Is there a gap in a qubit chain with the moves 0001 ↔ 0010, 0100 ↔ 1000 and 0101 ↔ 1001?

Each site of an infinite chain has the states |0⟩, |1⟩, and H = Σhᵢ, where hᵢ acts on 4 consecutive sites as P₁ + P₂ + P₃ + P₄, with orthogonal projectors on
P₁: 2|0001⟩ + |0010⟩
P₂: |0100⟩ − 2|1000⟩
P₃: |0101⟩ − 3|1001⟩
P₄: the span of |0011⟩, |1010⟩, |1100⟩
Bound Δ, the infimum of the positive spectrum over all finite defects and domain walls between zero-energy states.

All bounds are rounded outwards (lower ones down, upper ones up). The percentage width comes from the printed bounds, as does the percentage after “at least”, which is rounded down.

The moves conserve the count N(1). Up to period 3, the repeating patterns on which no term acts are 0, 1 and 011.

Upper bounds. H maps a finite defect in such patterns only to other shapes and positions of it, and any positive level among these is at least Δ (z is the Bloch phase per step, tried at ±1). A search of hundreds of defects for low levels gave these examples:
- …000 11 000…, …000 101 000… and …000 1001 000… form a closed class, which travels in steps of 1. On it 10H = [[36,4−4z⁻¹,0], [4−4z,31,1−4z⁻¹], [0,1−4z,33]]. At z = −1 the lowest level is at most 2.336, a root of 250x³ − 2500x² + 8095x − 8454.
- …111 00 111… and …111 010 111… form a closed class, which stays in place. On it 10H = [[29,−3], [−3,11]]. Here the lowest level is (20 − 3√10)/10 ≤ 1.052.
- …000 111…, …000 10 111… and …000 100 111… form a closed class, which stays in place. On it 10H = [[18,4,0], [4,11,1], [0,1,31]]. Here the lowest level is at most 0.914696, a root of 125x³ − 750x² + 1350x − 703.

On 5 sites, h₁+h₂ splits the strings on which it acts into connected classes. Those with the lowest nonzero levels are:
00001 00010 00100 01000 10000: [[4,2,0,0,0], [2,5,2,0,0], [0,2,2,−2,0], [0,0,−2,5,−2], [0,0,0,−2,4]]/5, characteristic polynomial x(25x² − 45x + 16)(25x² − 55x + 26), eigenvalues 0, (9 − √17)/10, (11 − √17)/10, (9 + √17)/10, (11 + √17)/10
00011 00101 01001 01010 10001 10010: [[18,4,0,0,0,0], [4,3,−3,0,0,0], [0,−3,11,0,−4,0], [0,0,0,11,0,−3], [0,0,−4,0,16,4], [0,0,0,−3,4,11]]/10, characteristic polynomial (x − 1)(x − 2)(625x⁴ − 2500x³ + 3175x² − 1350x + 108), eigenvalues 0.103, 0.660, 1, 1.34, …
00110 (and 4 more with this spectrum): 1
01011 10011: [[1,−3], [−3,19]]/10, characteristic polynomial 10x² − 20x + 1, eigenvalues (10 − 3√10)/10, (10 + 3√10)/10

On 7 sites, h₁+h₂+h₃+h₄ has these classes:
0000001 0000010 0000100 0001000 0010000 0100000 1000000: [[4,2,0,0,0,0,0], [2,5,2,0,0,0,0], [0,2,6,0,0,0,0], [0,0,0,10,0,0,0], [0,0,0,0,6,−2,0], [0,0,0,0,−2,5,−2], [0,0,0,0,0,−2,4]]/5, eigenvalues 2/5 (×2), 1 (×2), 8/5 (×2), 2
the 21 strings connected to 0000011: eigenvalues 0.669, 0.912, 0.997, 1.23, …
the 29 strings connected to 0000111: eigenvalues 0.155, 0.819, 0.912, 1.25, …
the 16 strings connected to 0001111: eigenvalues 0.155, 0.807, 1.37, 1.56, …
0011010 (and 1 more with this spectrum): 2
0011011 (and 10 more with this spectrum): 1
0101100 1001100 (and 3 more with this spectrum): [[11,−3], [−3,29]]/10, characteristic polynomial 10x² − 40x + 31, eigenvalues (20 − 3√10)/10, (20 + 3√10)/10
0101101 1001101 (and 2 more with this spectrum): [[1,−3], [−3,19]]/10, characteristic polynomial 10x² − 20x + 1, eigenvalues (10 − 3√10)/10, (10 + 3√10)/10
0110100 0111000 (and 3 more with this spectrum): [[6,−2], [−2,9]]/5, eigenvalues 1, 2

A short certificate, checked exactly, is M = 0.38{h₁,h₂} + 0.05{h₂,h₃} + 0.57{h₃,h₄} + 0.9{h₁,h₃} + 0.1{h₂,h₄} + {h₁,h₄} + ΣᵢΣ_P aᵢ(P) Pᵢ ≥ 0, where h = ΣP:
projector | a₁, a₂, a₃, a₄ | 1 − Σa
P₁ | 0.03, 0.15, 0.28, 0.21 | 0.33
P₂ | 0.15, 0.2, 0.1, 0.22 | 0.33
P₃ | 0.4, 0.5, 0.25, −0.48 | 0.33
P₄ | 0.01, 0.33, 0.3, 0.03 | 0.33
The anticommutators have total weight 1 at each distance up to 3, as in H², and farther terms commute and have products ≥ 0. So the translates of M add up to at most H² − 0.33H, and Δ ≥ 0.33.

Lower bounds. Let εₘ be the least nonzero level of m consecutive terms with open ends. Terms more than 3 apart commute, so their products are ≥ 0, and ‖h‖ ≤ 1. Squaring the block and adding its translates, as Knabe did, then gives Δ ≥ (mεₘ − 3²)/(m − 3), which no length below makes positive. More flexibly, a semidefinite program makes Σᵢⱼhᵢhⱼ/(m − |i − j|) − γΣhᵢ/m + Y⊗1 − 1⊗Y ≥ 0 on the block, where Y acts on the excited states of m − 1 terms, within each class of strings that they connect. Over all translates Y cancels and only distant products are missing, so H² ≥ γH and Δ ≥ γ.
m | largest matrix | εₘ ≥ | in the class of | unknowns in Y | γ | seconds
4 | 29 | 0.0513 | 0101101 | 216 | 0.9104 | 0.2
5 | 54 | 0.0513 | 01011011 | 876 | 0.914695 | 0.7
6 | 119 | 0.0513 | 010110110 | – | not run | 0.05
7 | 231 | 0.0513 | 0101101101 | – | not run | 0.1

What mattered at m = 5. Each version of that inequality is limited by a worst block state (uncertified), whose products at distance 0, 1, … add up to about the best γ, in units of its energy. With Y = 0 it has 50, 50, ≈0, ≈0, ≈0% of its energy on successive terms (averaged over degenerate states), whereas Y forces equal shares.
version | % of its energy in the leading parts of h | products by distance | γ
Y = 0 | P₃: 50, P₄: 50 | 1.000, −1.186, ≈0, ≈0, ≈0 | none
no products beyond distance 3 | P₁: 68, P₄: 19, P₃: 13, the rest: <1 | 1.000, 0.002, −0.082, −0.010 | 0.9104
full | P₁: 69, P₄: 19, P₃: 12, the rest: <1 | 1.000, 0.001, −0.080, −0.010, 0.003 | 0.914695

So 0.914695 ≤ Δ ≤ 0.914696, a width of under 0.001% of the upper bound. The level ε₇ ≤ 0.0514, with 50, 50, ≈0, ≈0, ≈0, ≈0, ≈0% of its energy on successive terms (averaged over its degenerate states), lies at least 94% below Δ: the ends put it inside the bulk gap.